The order of the low levels of He₅H⁹⁺ (line, R = 1.25 bohr)

Two electrons move in the continuum around fixed nuclei: He(1), He(2), He(3), He(4), He(5) and H lie on a line in that order, with spacing R, where R = 1.25. In atomic units Ĥ = h₁ + h₂ + 1/r₁₂, with h = −∇²/2 − 2/r_He(1) − 2/r_He(2) − 2/r_He(3) − 2/r_He(4) − 2/r_He(5) − 1/r_H. Energies omit the nuclear repulsion, 2/1.25 + 4·4/1.25 + 2/2.5 + 3·4/2.5 + 2/3.75 + 2·4/3.75 + 2/5 + 4/5 + 2/6.25 ≈ 24.187. The point group is C∞v, of whose rotations about the z axis only multiples of 45° are used to sort the states. Levels are numbered 1¹Σ⁺, 2¹Σ⁺, … in each sector. How much of their order can be proved?

Bounds are rounded outwards (lower ones down, upper ones up). Gaps come from the printed numbers.

The states of h below −2.65 are counted by the eigenvalues above 1 of its Birman–Schwinger kernel. Expanding that in 3036 Sturmians, with a bound on the rest, shows that eigenvalue number 25 is at most 0.99, so there are only 24: 10×σ + 5×π + 2×δ. Gaussian orbitals |i⟩ approximate those, and 5×σ + 2×π more allow for correlation. Bounds on their residuals prove h ≥ Σ eᵢ|i⟩⟨i| − 2.65(1 − P), where P projects on all 33. These are the main ones used below, with their radius about the centre of charge, their mean inverse distance from each kind of centre (which shows where they sit) and their e:

orbital | √⟨r²⟩ | ⟨1/r_He(1)⟩ | ⟨1/r_He(2)⟩ | ⟨1/r_He(3)⟩ | ⟨1/r_He(4)⟩ | ⟨1/r_He(5)⟩ | ⟨1/r_H⟩ | e
1σ | 1.08 | 0.41 | 0.87 | 1.57 | 1.19 | 0.53 | 0.30 | −7.367
2σ | 1.63 | 0.54 | 1.17 | 0.79 | 1.18 | 0.76 | 0.35 | −6.800
3σ | 1.93 | 0.72 | 1.00 | 1.02 | 0.68 | 0.92 | 0.39 | −6.174
4σ | 2.16 | 0.65 | 0.51 | 0.70 | 1.03 | 1.28 | 0.56 | −5.477

Without repulsion a configuration has its bare energy, the sum of its e. A state with an electron outside P is only known to lie above −7.367 − 2.65 = −10.017, a ceiling on every bound from these orbitals. Bazley's projection restores part of the repulsion: by Cauchy–Schwarz, 1/r₁₂ is at least the operator that is (Q r₁₂ Q)⁻¹ on a set Q of configurations and 0 elsewhere, so that replacement lowers every level. Here Q holds all 1089 products, and the true Ĥ in the same space gives upper bounds (71 s). Each gap is relative to the level's distance below the one-electron ion at −7.364.

level | leading configuration (uncertified) | its bare energy | lower | upper | gap
1¹Σ⁺ | (1σ)² 87% | −7.367 − 7.367 = −14.734 | −13.909 | −13.871 | 0.58%
1³Σ⁺ | 1σ 2σ 97% | −7.367 − 6.800 = −14.167 | −13.671 | −13.659 | 0.19%
2¹Σ⁺ | 1σ 2σ 89% | −7.367 − 6.800 = −14.167 | −13.308 | −13.262 | 0.78%
2³Σ⁺ | 1σ 3σ 97% | −7.367 − 6.174 = −13.541 | −13.013 | −12.998 | 0.27%
3¹Σ⁺ | (2σ)² 55% | −6.800 − 6.800 = −13.600 | −12.995 | −12.944 | 0.91%
4¹Σ⁺ | 1σ 3σ 56% | −7.367 − 6.174 = −13.541 | −12.661 | −12.605 | 1.1%
3³Σ⁺ | 2σ 3σ 92% | −6.800 − 6.174 = −12.974 | −12.521 | −12.503 | 0.35%
4³Σ⁺ | 1σ 4σ 92% | −7.367 − 5.477 = −12.844 | −12.323 | −12.305 | 0.36%
5¹Σ⁺ | 1σ 4σ 42% | −7.367 − 5.477 = −12.844 | −12.307 | −12.251 | 1.1%

The same calculation puts every other level at −12.037 or above, so exactly 5·1 + 4·3 = 17 states lie lower, counting each level's spin and spatial degeneracy. The proved order is 1¹Σ⁺ < 1³Σ⁺ < 2¹Σ⁺ < 2³Σ⁺ < 3¹Σ⁺ < 4¹Σ⁺ < 3³Σ⁺ < {4³Σ⁺, 5¹Σ⁺}, with overlapping enclosures in braces. Repulsion puts 2³Σ⁺ below 3¹Σ⁺, although 1σ 3σ starts 0.059 above (2σ)².

Separate Temple–Lehmann bounds with correlated Gaussians narrow 1¹Σ⁺ to [−13.88089, −13.87561] and 1³Σ⁺ to [−13.66327, −13.65981].

Where one configuration makes up at least half of both a triplet and a singlet of the same symmetry, the best of these enclosures test Hund's rule. The means are those of the pure configuration in each spin:

configuration | levels | ⟨r₁₂⟩ | ⟨1/r₁₂⟩ | singlet − triplet | lower level
1σ 2σ | 1³Σ⁺, 2¹Σ⁺ | 2.20, 1.30 | 0.531, 1.06 | [0.35181, 0.40127] | triplet
1σ 3σ | 2³Σ⁺, 4¹Σ⁺ | 2.06, 1.87 | 0.566, 0.906 | [0.337, 0.408] | triplet